Building the Kantorovich potential of five dipoles on 9 sites of a square lattice

A finite lattice model has five dipoles, at most one per site. The sites are A (1,0), B (2,0), C (3,0), D (0,1), E (2,1), F (3,1), G (4,1), H (3,2), J (4,2):

    A B C
  D   E F G
        H J

The dipolar pair energy 216/r³ is rounded to w = 216, 76, 27, 19, 10, 8, 7, 5, 3, 3 at squared distances r² = 1, 2, 4, 5, 8, 9, 10, 13, 16, 17. The mean occupations are ρ = A 0.95, B 0.95, C 0.5, D 0.75, E 0.75, F 0.4, G 0.2, H 0.3, J 0.2. A plan is a mixture of configurations (lists of occupied sites) with these means, and V is the least mean repulsion of any plan. No quantum state with these occupations has less.

The pair energies are
    B   C  D   E   F   G   H   J
A 216  27 76  76  19   7  10   5
B     216 19 216  76  19  19  10
C          7  76 216  76  27  19
D             27   8   3   7   3
E                216  27  76  19
F                    216 216  76
G                         76 216
H                            216

Given any potential u on the sites, call a configuration's repulsion minus its sum of u its net energy. If c is the lowest of the 126 net energies, averaging gives V ≥ c + Σ u_i ρ_i. Start from the potential of ρ less the one unit of charge nearest the site (its own first), rounded: u = A 335, B 521, C 299, D 102, E 400, F 360, G 93, H 111, J 48. The lowest is ABDFJ, with c = 508 − 335 − 521 − 102 − 360 − 48 = −858, so V ≥ −858 + 1544.7 = 686.7.

If every lowest configuration has at most k dipoles in a set S, but ρ(S) > k, raising u on S by δ gains δ(ρ(S) − k), until a fuller configuration ties. Each step scans many sets for an S with a large gain. It lists the configurations that are lowest, then one that ties with them soonest and its present net energy.
1. S = BE has ρ = 1.7 but gets 1 from ABDFJ. ABDEF has 2 there, at 949 − 335 − 521 − 102 − 400 − 360 = −769, so δ = 89. Now u = (335, 610, 299, 102, 489, 360, 93, 111, 48), c = −947, V ≥ 749.
2. S = ABC has ρ = 2.4 but gets 2 from ABDEF, ABDFJ. ABCEJ has 3 there, at 880 − 335 − 610 − 299 − 489 − 48 = −901, so δ = 46. Now u = (381, 656, 345, 102, 489, 360, 93, 111, 48), c = −1039, V ≥ 767.4.
3. S = ABCDH has ρ = 3.45 but gets 3 from ABCEJ, ABDEF, ABDFJ. ABCEH has 4 there, at 959 − 381 − 656 − 345 − 489 − 111 = −1023, so δ = 16. Now u = (397, 672, 361, 118, 489, 360, 93, 127, 48), c = −1087, V ≥ 774.6.
4. S = CFG has ρ = 1.1 but gets 1 from ABCEH, ABCEJ, ABDEF, ABDFJ. ABCEG has 2 there, at 956 − 397 − 672 − 361 − 489 − 93 = −1056, so δ = 31. Now u = (397, 672, 392, 118, 489, 391, 124, 127, 48), c = −1118, V ≥ 777.7.
5. S = ABCDFGH has ρ = 4.05 but gets at most 4 from ABCEG, ABCEH, ABCEJ, ABDEF, ABDFJ, ACDEG. ABCDF has 5 there, at 880 − 397 − 672 − 392 − 118 − 391 = −1090, so δ = 28. Now u = (425, 700, 420, 146, 489, 419, 152, 155, 48), c = −1230, V ≥ 779.1.
6. S = BCDEJ has ρ = 3.15 but gets 3 from ABCDF, ABCEG, ABCEH, ABDEF, ABDFJ, ACDEG. ABCDE has 4 there, at 956 − 425 − 700 − 420 − 146 − 489 = −1224, so δ = 6. Now u = (425, 706, 426, 152, 495, 419, 152, 155, 54), c = −1248, V ≥ 780.
7. S = BDGH has ρ = 2.2 but gets 2 from ABCDE, ABCDF, ABCEG, ABCEH, ABDEF, ABDFJ, ACDEG. BCDEG has 3 there, at 686 − 706 − 426 − 152 − 495 − 152 = −1245, so δ = 3. Now u = (425, 709, 426, 155, 495, 419, 155, 158, 54), c = −1254, V ≥ 780.6.
8. S = ABDGH has ρ = 3.15 but gets 3 from ABCDE, ABCDF, ABCEG, ABCEH, ABDEF, ABDFJ, ACDEG, BCDEG. ABDEG has 4 there, at 686 − 425 − 709 − 155 − 495 − 155 = −1253, so δ = 1. Now u = (426, 710, 426, 156, 495, 419, 156, 159, 54), c = −1257, V ≥ 780.75.
9. S = DH has ρ = 1.05 but gets at most 1 from ABCDE, ABCDF, ABCEG, ABCEH, ABDEF, ABDEG, ABDFJ, ACDEG, BCDEG. BCDEH has 2 there, at 690 − 710 − 426 − 156 − 495 − 159 = −1256, so δ = 1. Now u = (426, 710, 426, 157, 495, 419, 156, 160, 54), c = −1258, V ≥ 780.8.

The lowest configurations can now be mixed into ρ, and such a plan attains the bound:
probability | configuration | repulsion | sum of u
0.25 | ABCEH | 216 + 27 + 76 + 10 + 216 + 216 + 19 + 76 + 27 + 76 = 959 | 2217
0.2 | ABDFJ | 216 + 76 + 19 + 5 + 19 + 76 + 10 + 8 + 3 + 76 = 508 | 1766
0.15 | ABDEF | 216 + 76 + 76 + 19 + 19 + 216 + 76 + 27 + 8 + 216 = 949 | 2207
0.15 | ABDEG | 216 + 76 + 76 + 7 + 19 + 216 + 19 + 27 + 3 + 27 = 686 | 1944
0.1 | ABCDE | 216 + 27 + 76 + 76 + 216 + 19 + 216 + 7 + 76 + 27 = 956 | 2214
0.05 | ABCDF | 216 + 27 + 76 + 19 + 216 + 19 + 76 + 7 + 216 + 8 = 880 | 2138
0.05 | ACDEG | 27 + 76 + 76 + 7 + 7 + 76 + 76 + 27 + 3 + 27 = 402 | 1660
0.05 | BCDEH | 216 + 19 + 216 + 19 + 7 + 76 + 27 + 27 + 7 + 76 = 690 | 1948
Hence V = 0.25·959 + 0.2·508 + 0.15·949 + 0.15·686 + 0.1·956 + 0.05·880 + 0.05·402 + 0.05·690 = 780.8, which is 129.64 below the mean field, Σ_{i<j} w_ij ρ_i ρ_j ≈ 910.44. Relative to that 129.64, the gap was 73% initially, 10% after step 2, 1.3% after step 5, 0.15% after step 7 and 0.039% after step 8.